Extended Bose–Hubbard model on the triangular lattice at fixed chemical potential: moment bootstrap

Each site of the infinite triangular lattice holds any number of bosons, n = b†b. A site has 6 neighbours.
H = −Σ_⟨ij⟩ (b_i†b_j + h.c.) + ½ Σ_⟨ij⟩ n_i n_j + (5/2) Σ n_i(n_i − 1) − (3/2) Σ n_i.
Bound e, the lowest energy per site over all particle numbers.

Bounds and proved ranges are rounded outwards (lower ends down, upper ends up). Gaps come from the rounded bounds.

For a first lower bound, dropping (b_i − b_j)†(b_i − b_j) ≥ 0 and n_i n_j ≥ 0 from every bond leaves (5/2)n(n − 1) − (15/2)n on each site. For n = 0, 1, 2, … this convex function starts 0, −15/2, −10, −15/2, 0, so e ≥ −10.

Trial states give the upper bounds −4.080 from a mean-field product with ⟨n⟩ = 1.06 and |⟨b⟩| = 1.00; −4.134 from a product of clusters of 4 sites.

The bootstrap works with the moments of a large periodic lattice's ground state, which stays a ground state when averaged over the space group, complex conjugation and the global phase. Let 1 be a neighbour of site 0, and average over the choices. Then
e = −(3/2)⟨n⟩ + (5/2)⟨b†²b²⟩ − 6⟨b₀†b₁⟩ + (3/2)⟨n₀n₁⟩.
Minimizing this under constraints that the ground state obeys gives a lower bound. For any operators O, the matrix ⟨O†O′⟩ is positive (positivity), and ⟨[H, O]⟩ = 0 (stationarity). As no O can lower the energy, the matrix G(O, O′) = ½⟨O†[H, O′] + O′†[H, O]⟩ is positive too (stability). For example,
G(b, b) = (3/2)⟨n⟩ − 5⟨b†²b²⟩ + 6⟨b₀†b₁⟩ − 3⟨n₀n₁⟩
G(b†, b†) = −3/2 + (23/2)⟨n⟩ + 5⟨b†²b²⟩ − 6⟨b₀†b₁⟩ + 3⟨n₀n₁⟩
G(n, n) = 6⟨b₀†b₁⟩
G(b², b²) = −2⟨b†²b²⟩ − 10⟨b†³b³⟩ + 12⟨b₀†²b₀b₁⟩ − 6⟨b₀†²b₁†b₀²b₁⟩
G(b†b², b†b²) = −(7/2)⟨b†²b²⟩ − (27/2)⟨b†³b³⟩ − 5⟨b†⁴b⁴⟩ + 12⟨b₀†²b₀b₁⟩ − 3⟨b₀†²b₁†b₀²b₁⟩ + 6⟨b₀†³b₀²b₁⟩ − 3⟨b₀†³b₁†b₀³b₁⟩
G(b†², b†²) = 4 + 80⟨n⟩ + 62⟨b†²b²⟩ + 10⟨b†³b³⟩ − 24⟨b₀†b₁⟩ + 24⟨n₀n₁⟩ − 12⟨b₀†²b₀b₁⟩ + 6⟨b₀†²b₁†b₀²b₁⟩
G(b, b†b²) = −(7/2)⟨b†²b²⟩ − 5⟨b†³b³⟩ + 6⟨b₀†²b₀b₁⟩ − 3⟨b₀†²b₁†b₀²b₁⟩

The first rung is positivity for the operators 1, b₀², b₀³, and b, b† and n on site 0 and its 6 neighbours. Later rungs add stationarity and stability, which grow with the moments in use, and these groups of operators with their adjoints (not counting any that the first rung has):
hops (12 operators): b_i†b_j, n_j on bonds at site 0
far (24 operators): b within two steps
cubics (62 operators): b_i, n_i b_i, n_i b_j, b_i†b_j² on the hops' bonds
pairs (25 operators): b_i², b_i b_j there
quartics (37 operators): b_i†²b_i², b_i†²b_i b_j, n_i n_j there
integers: ⟨O†(n₀ − m)(n₀ − m − 1)O′⟩ is positive, for m = 0…3 and O of degree 2 or less
Each dual certificate is checked in interval arithmetic. Its residual is controlled by a priori bounds ⟨b†ᵏbᵏ⟩ ≤ 2.5, 3.8, 5.9, 11, … for k = 1, 2, …, which follow from G(bᵏ, bᵏ) ≥ 0.

Each row keeps the earlier constraints. Where there was a choice, the first column shows the gap that each candidate would leave, and the best was taken. Gaps to −4.134 are relative to the size of the best trial state's hopping energy, which is 6.02.
gap if added | added | moments | largest matrix | e ≥ | gap | seconds (other candidates excluded)
– | first rung | 9 | 8 | −6.251 | 35% | 0.02
– | stationarity and stability | 24 | 8 | −6.251 | 35% | 0.02
hops 8.1%, far 35%, cubics 12%, pairs 35%, quartics 32%, integers 31% | hops | 82 | 20 | −4.624 | 8.1% | 0.06
far 8.1%, cubics 6.0%, pairs 6.5%, quartics 5.7%, integers 8.1% | quartics | 206 | 57 | −4.480 | 5.7% | 0.2
far 5.7%, cubics 5.4%, pairs 5.7%, integers 5.6% | cubics | 591 | 57 | −4.458 | 5.4% | 1
far 4.3%, pairs 5.3%, integers 5.4% | far | 858 | 57 | −4.392 | 4.3% | 4
pairs 4.3%, integers 4.3% | integers | 858 | 57 | −4.391 | 4.3% | 5
– | pairs | 859 | 57 | −4.389 | 4.2% | 4
The last rung has 41 stationarity equations. Its gap is 6.6% without stability, 5.6% without cubics, 5.6% without hops, 5.3% without far, 4.8% without quartics, 4.3% without integers, 4.3% without pairs and still 4.2% without stationarity.

Some optimal moments of the first and last rungs follow. They are uncertified, and quantities at an optimum use their unrounded values. Extremizing a moment on the last rung, with the energy held below the best trial state's, proves a range for it. A dash marks a first-rung moment that isn't in e.
moment | first rung | last rung | proved range
⟨n⟩ | 1.25 | 1.09 | 0.99 to 1.16
⟨b†²b²⟩ | 0.31 | 0.72 | 0.55 to 0.83
⟨b₀†b₁⟩ | 1.25 | 1.03 | 0.90 to 1.09
⟨n₀n₁⟩ | 1.56 | 1.09 | 0.89 to 1.23
⟨b†³b³⟩ | – | 0.29 | 0.16 to 0.39
At the last optimum, G(b, b†b²)² ≤ G(b, b) G(b†b², b†b²) reads 0.863² ≤ 0.949 × 3.19. The bounds leave open whether the density is exactly 1. In all, −4.389 ≤ e ≤ −4.134. Fitted to the last rung's moments, the operator A ≈ b₀ + 0.23n₀b₀ − 0.22 Σ_j b_j + 0.024n₀ Σ_j b_j + 0.0042 Σ_j n_j b_j has ⟨A†A⟩ = 0.0013 before rounding, against 1.1 for its first term alone, so its square is a nearly tight constraint.

With stationarity, stability, hops, quartics and cubics added, at other chemical potentials:
coefficient of Σ n | e ≥ | trial state's e | ⟨n⟩
1 | −2.14 | −1.87 | 0.61 to 0.84
−1/4 | −3.20 | −2.90 | 0.78 to 1.01
−11/4 | −5.93 | −5.57 | 1.12 to 1.34
−4 | −7.61 | −7.22 | 1.28 to 1.50